Ising model on the strained honeycomb lattice, with J₁, J₂, J₃, J₄, J₅ and J₆

The infinite strained honeycomb lattice has sites (0,0), (0,2), repeated with periods (1,3) and (−1,3), with metric R² = 4x² + y². Each site has a spin σ = ±1, and H = Σ J σᵢσⱼ, counting each pair once, with couplings labelled by symmetry class.

class | R² | example | pairs per site
1 | 4 | (0,0) to (0,2) | 1/2
2 | 5 | (1,−1) to (0,0) | 1
3 | 13 | (0,0) to (1,3) | 2
4 | 16 | (0,0) to (2,0) | 1
5 | 20 | (0,0) to (2,2) | 1
6 | 29 | (0,0) to (1,5) | 1

Bound the ground-state energy per site, E₀, for (J₁, J₂, J₃, J₄, J₅, J₆) = (4, 3, 2, 2, 1, −1), (−10, −7, 4, 3, −3, 1), (−10, −10, 4, 3, −5, 1), (5, 5, 2, 3, 2, 1) and (−3, 1, −1, −3, 2, −3).

With spatial averages C = ⟨σᵢσⱼ⟩, the energy per site is E = (1/2)J₁C₁ + J₂C₂ + 2J₃C₃ + J₄C₄ + J₅C₅ + J₆C₆. An inequality that holds in every state of a small cluster can be averaged over all the cluster's symmetry images. That makes it a linear constraint on these moments in any configuration, periodic or not. Below, a, b, c, … are the values on a cluster's sites, in order, and brackets give the classes of their pairs. Each step adds a constraint that the last optimum violates, and minimizes E again. The steps were picked from a wider search, with the final certificate known.

For (4, 3, 2, 2, 1, −1), E = 2C₁ + 3C₂ + 4C₃ + 2C₄ + C₅ − C₆. Term by term, E ≥ −13 at the moments (C₁, C₂, C₃, C₄, C₅, C₆) = (−1, −1, −1, −1, −1, 1).
On the triangle a (0,0), b (2,0), c (1,3) [ac, bc in class 3; ab in 4], ⟨(a+b+c)²⟩ = 3 + 4C₃ + 2C₄ ≥ 1, as the sum is odd, so L₁ = 1 + 2C₃ + C₄ ≥ 0. It was −2 at the last optimum; now linear programming gives E ≥ −9 at (−1, −1, −1, 1, −1, 1).
On the triangle a (1,−1), b (0,0), c (0,2) [bc in 1; ab in 2; ac in 3], (a+b+c)² ≥ 1 gives L₂ = 1 + C₁ + C₂ + C₃ ≥ 0. It was −2; now E ≥ −7 at (0, −1, 0, −1, −1, 1).
On (0,0), (2,0), (1,5) [ab in 4; ac, bc in 6], (a+b−c)² ≥ 1 gives L₃ = 1 + C₄ − 2C₆ ≥ 0. It was −2; now E ≥ −6 at (0, −1, 0, −1, −1, 0).
On (1,−1), (0,0), (2,0) [ab, ac in 2; bc in 4], (a+b+c)² ≥ 1 gives L₄ = 1 + 2C₂ + C₄ ≥ 0. It was −2; now E ≥ −5 at (−1, 0, 0, −1, −1, 0).
On (0,0), (2,0), (0,2) [ac in 1; ab in 4; bc in 5], (a+b+c)² ≥ 1 gives L₅ = 1 + C₁ + C₄ + C₅ ≥ 0. It was −2, but (0, −1/2, −1/2, 0, −1, 1/2) still reaches −5.
On (1,−1), (0,0), (2,2) [ab in 2; ac in 3; bc in 5], (a+b+c)² ≥ 1 gives L₆ = 1 + C₂ + C₃ + C₅ ≥ 0. It was −1; now E ≥ −13/3 at (−1/3, −1/3, −1/3, −1/3, −1/3, 1/3).
On a (1,−1), b (0,0), c (2,0), d (0,2), e (2,2) [bd, ce in 1; ab, ac in 2; ad, ae in 3; bc, de in 4; be, cd in 5], ⟨(a+b+c+d+e)²⟩ = 5 + 4C₁ + 4C₂ + 4C₃ + 4C₄ + 4C₅ ≥ 1, so L₇ = 1 + C₁ + C₂ + C₃ + C₄ + C₅ ≥ 0. It was −2/3; now E ≥ −4 at (0, −1/2, −1/2, 0, 0, 1/2).
The certificate is E + 4 = (3/4)L₁ + (3/2)L₂ + (1/2)L₃ + (1/4)L₄ + (1/2)L₆ + (1/2)L₇, in which no term is negative. From above, a search of periodic cells suggests σ = −1 only where 3x + 5y ≡ 0, 4, 6, 10 mod 24 (8-site cell). Per cell 2 of 4, 6 of 8, 12 of 16, 4 of 8, 4 of 8 and 2 of 8 pairs are antiparallel, which matches the optimum, so E₀ = −4.
Relative to the ordering energy (a uniformly random configuration’s energy minus this one’s), 4, the gap went 225%, 125%, 75%, 50%, 25%, 25%, 8.3%, 0, and dropping one constraint reopens it to 25% (L₁), 75% (L₂), 13% (L₃), 8.3% (L₄), 25% (L₆) or 8.3% (L₇). For general couplings the multipliers are (6J₃ + 2J₄ + J₆ − J₁ − J₂ − 2J₅)/8 on L₁, (J₁ + J₂ + 2J₃ − 2J₄ − 2J₅ − J₆)/4 on L₂, −J₆/2 on L₃, (3J₂ + 2J₄ + J₆ − J₁ − 2J₃ − 2J₅)/8 on L₄, (J₂ + 2J₃ + 2J₅ − J₁ − 2J₄ − J₆)/4 on L₆ and (J₁ − J₂ − 2J₃ + 2J₄ + 2J₅ + J₆)/4 on L₇. Varying J₆ alone, the proof holds for −3 ≤ J₆ ≤ 0. Below −3 the structure is beaten by σ = −1 only where y ≡ 0, 5 mod 6 (4-site cell), with moments (−1, 1, −1, 1, −1, 1).

For (−10, −7, 4, 3, −3, 1), E = −5C₁ − 7C₂ + 8C₃ + 3C₄ − 3C₅ + C₆. With L₁ to L₇, E ≥ −21 at (1, 1, −1, 1, 1, −1).
On the sites of L₂, (a−b+c)² ≥ 1 gives L₈ = 1 − C₁ − C₂ + C₃ ≥ 0. It was −2; now E ≥ −14 at (0, 1, 0, −1, 1, −1).
On the sites of L₆, (a−b+c)² ≥ 1 gives L₉ = 1 − C₂ + C₃ − C₅ ≥ 0. It was −1; now E ≥ −12 at (1, 0, 0, −1, 1, −1).
On the sites of L₅, (a+b−c)² ≥ 1 gives L₁₀ = 1 − C₁ + C₄ − C₅ ≥ 0. It was −2; now E ≥ −11 at (0, 1, 0, −1, 0, −1).
On the sites of L₄, (b+c−a)² ≥ 1 gives L₁₁ = 1 − 2C₂ + C₄ ≥ 0. It was −2; now E ≥ −29/3 at (1/3, 1/3, −1/3, −1/3, 1/3, −1).
On the sites of L₃, (a+b+c)² ≥ 1 gives L₁₂ = 1 + C₄ + 2C₆ ≥ 0. It was −4/3; now E ≥ −9 at (1/3, 1/3, −1/3, −1/3, 1/3, −1/3).
On the sites of L₇, ⟨(a−b−c+d+e)²⟩ = 5 − 4C₁ − 4C₂ + 4C₃ + 4C₄ − 4C₅ ≥ 1, so L₁₃ = 1 − C₁ − C₂ + C₃ + C₄ − C₅ ≥ 0. It was −2/3; now E ≥ −8 at (0, 1/2, −1/2, 0, 0, −1/2).
The certificate is E + 8 = (3/4)L₁ + (7/2)L₈ + (3/2)L₉ + (1/4)L₁₁ + (1/2)L₁₂ + (3/2)L₁₃. Take σ = −1 only where x − y ≡ 0, 2 mod 8 (8-site cell). Per cell 2 of 4, 2 of 8, 12 of 16, 4 of 8, 4 of 8 and 6 of 8 pairs are antiparallel, which matches the optimum, so E₀ = −8.
Relative to the ordering energy, 8, the gap went 163%, 75%, 50%, 38%, 21%, 13%, 0, and dropping one constraint reopens it to 7.5% (L₁), 88% (L₈), 38% (L₉), 4.2% (L₁₁), 6.3% (L₁₂) or 13% (L₁₃). As C₅ = (1/4)L₁ + (1/2)L₈ − (1/2)L₉ + (1/4)L₁₁ − (1/2)L₁₃, any configuration within ε of E₀ has −(1/3)ε ≤ C₅ ≤ ε.

For (−10, −10, 4, 3, −5, 1), E = −5C₁ − 10C₂ + 8C₃ + 3C₄ − 5C₅ + C₆. With L₁ to L₁₃, E ≥ −10 at (1, 1, 1, 1, 1, −1).
On (1,−3), (0,0), (0,2) [bc in 1; ab in 3; ac in 6], (a−b+c)² ≥ 1 gives L₁₄ = 1 − C₁ − C₃ + C₆ ≥ 0. It was −2; now E ≥ −29/3 at (1/3, 2/3, 0, 1/3, 1/3, −2/3).
The certificate is E + 29/3 = (19/6)L₈ + (10/3)L₉ + (11/12)L₁₁ + (5/12)L₁₂ + (5/3)L₁₃ + (1/6)L₁₄. Take σ = −1 only where x + y ≡ 0, 2, 4 mod 12 (12-site cell). Per cell 2 of 6, 2 of 12, 12 of 24, 4 of 12, 4 of 12 and 10 of 12 pairs are antiparallel, which matches the optimum, so E₀ = −29/3.
Relative to the ordering energy, 29/3, the gap went 3.4%, 0, and dropping one constraint reopens it to 66% (L₈), 66% (L₉), 10% (L₁₁), 3.4% (L₁₂), 10% (L₁₃) or 3.4% (L₁₄). The simpler choice of σ = −1 only where x − y ≡ 0, 2 mod 8 (8-site cell) has moments (0, 1/2, −1/2, 0, 0, −1/2), so the certificate's nonzero term is L₁₄ = 1, and it lies (1/6)·1 = 1/6 above the lower bound.

For (5, 5, 2, 3, 2, 1), E = (5/2)C₁ + 5C₂ + 4C₃ + 3C₄ + 2C₅ + C₆. With L₁ to L₁₄, E ≥ −5 at (0, −1/2, −1/2, 0, 0, −1/2).
On a (1,−3), b (1,−1), c (0,0), d (2,0), e (0,2) [ab, ce in 1; bc, bd in 2; ac, ad, be in 3; cd in 4; de in 5; ae in 6], ⟨(a+b+c+d+e)²⟩ = 5 + 4C₁ + 4C₂ + 6C₃ + 2C₄ + 2C₅ + 2C₆ ≥ 1, so L₁₅ = 2 + 2C₁ + 2C₂ + 3C₃ + C₄ + C₅ + C₆ ≥ 0. It was −1; now E ≥ −25/6 at (1/3, −1/3, −1/3, −1/3, −1/3, −1/3).
The certificate is E + 25/6 = (1/6)L₁ + (13/12)L₄ + (1/3)L₆ + (5/6)L₇ + (1/12)L₁₂ + (5/6)L₁₅. Take σ = −1 only at (0,0), (0,2), (2,2), with periods (0,6), (3,3) (6-site cell). Per cell 1 of 3, 4 of 6, 8 of 12, 4 of 6, 4 of 6 and 4 of 6 pairs are antiparallel, which matches the optimum, so E₀ = −25/6.
Relative to the ordering energy, 25/6, the gap went 20%, 0, and dropping one constraint reopens it to 2.0% (L₁), 36% (L₄), 8.0% (L₆), 8.0% (L₇), 2.0% (L₁₂) or 20% (L₁₅). For general couplings the multipliers are (4J₃ + 2J₄ − J₁ − J₂ − J₅ − J₆)/6 on L₁, (5J₂ + 2J₄ − J₁ − 2J₃ − 4J₅ − J₆)/12 on L₄, (J₂ + 2J₃ + 4J₅ + J₆ − 2J₁ − 2J₄)/6 on L₆, (J₁ − 2J₂ − 4J₃ + 4J₄ + 4J₅ − 2J₆)/6 on L₇, (2J₄ + 2J₅ + 5J₆ − J₁ − J₂ − 2J₃)/12 on L₁₂ and (J₁ + J₂ + 2J₃ − 2J₄ − 2J₅ + J₆)/6 on L₁₅. Varying J₅ alone, the proof holds for 3/2 ≤ J₅ ≤ 3. Below 3/2 the structure is beaten by σ = −1 only where x + y ≡ 0 mod 4 (4-site cell), with moments (−1, 0, 0, −1, 1, 0). Above 3 it is beaten by σ = −1 only where y ≡ 2 mod 3 (2-site cell), with moments (−1, −1, 1, 1, −1, −1).

For (−3, 1, −1, −3, 2, −3), E = −(3/2)C₁ + C₂ − 2C₃ − 3C₄ + 2C₅ − 3C₆. With L₁ to L₁₅, E ≥ −25/2 at (1, −1, 1, 1, −1, 1).
On (1,−3), (0,0), (2,2) [ab in 3; bc in 5; ac in 6], (b+c−a)² ≥ 1 gives L₁₆ = 1 − C₃ + C₅ − C₆ ≥ 0. It was −2; now E ≥ −17/2 at (1, −1, 1, 1, 1, 1).
On the sites of L₂, (a+b−c)² ≥ 1 gives L₁₇ = 1 − C₁ + C₂ − C₃ ≥ 0. It was −2; now E ≥ −47/6 at (1, −1/3, −1/3, 1, −1/3, 1).
On the sites of L₁₄, (a+b−c)² ≥ 1 gives L₁₈ = 1 − C₁ + C₃ − C₆ ≥ 0. It was −4/3; now E ≥ −7 at (0, −1, 0, 1, 0, 1).
The certificate is E + 7 = (1/8)L₆ + (15/8)L₁₆ + (7/8)L₁₇ + (5/8)L₁₈ + 3(1 − C₄) + (1/2)(1 − C₆). Take σ = −1 only where y ≡ 0, 2, 5, 9 mod 12 (8-site cell). Per cell 2 of 4, 8 of 8, 8 of 16, 0 of 8, 4 of 8 and 0 of 8 pairs are antiparallel, which matches the optimum, so E₀ = −7.
Relative to the ordering energy, 7, the gap went 79%, 21%, 12%, 0, and dropping one constraint reopens it to 50% (L₁₆), 21% (L₁₇) or 12% (L₁₈). Dropping just L₆ costs nothing. The simpler choice of σ = +1 everywhere has moments (1, 1, 1, 1, 1, 1), so the certificate's nonzero term is L₆ = 4, and it lies (1/8)·4 = 1/2 above the lower bound.

The searches whose results were kept took 0.02 s, with candidate clusters and inequalities already listed.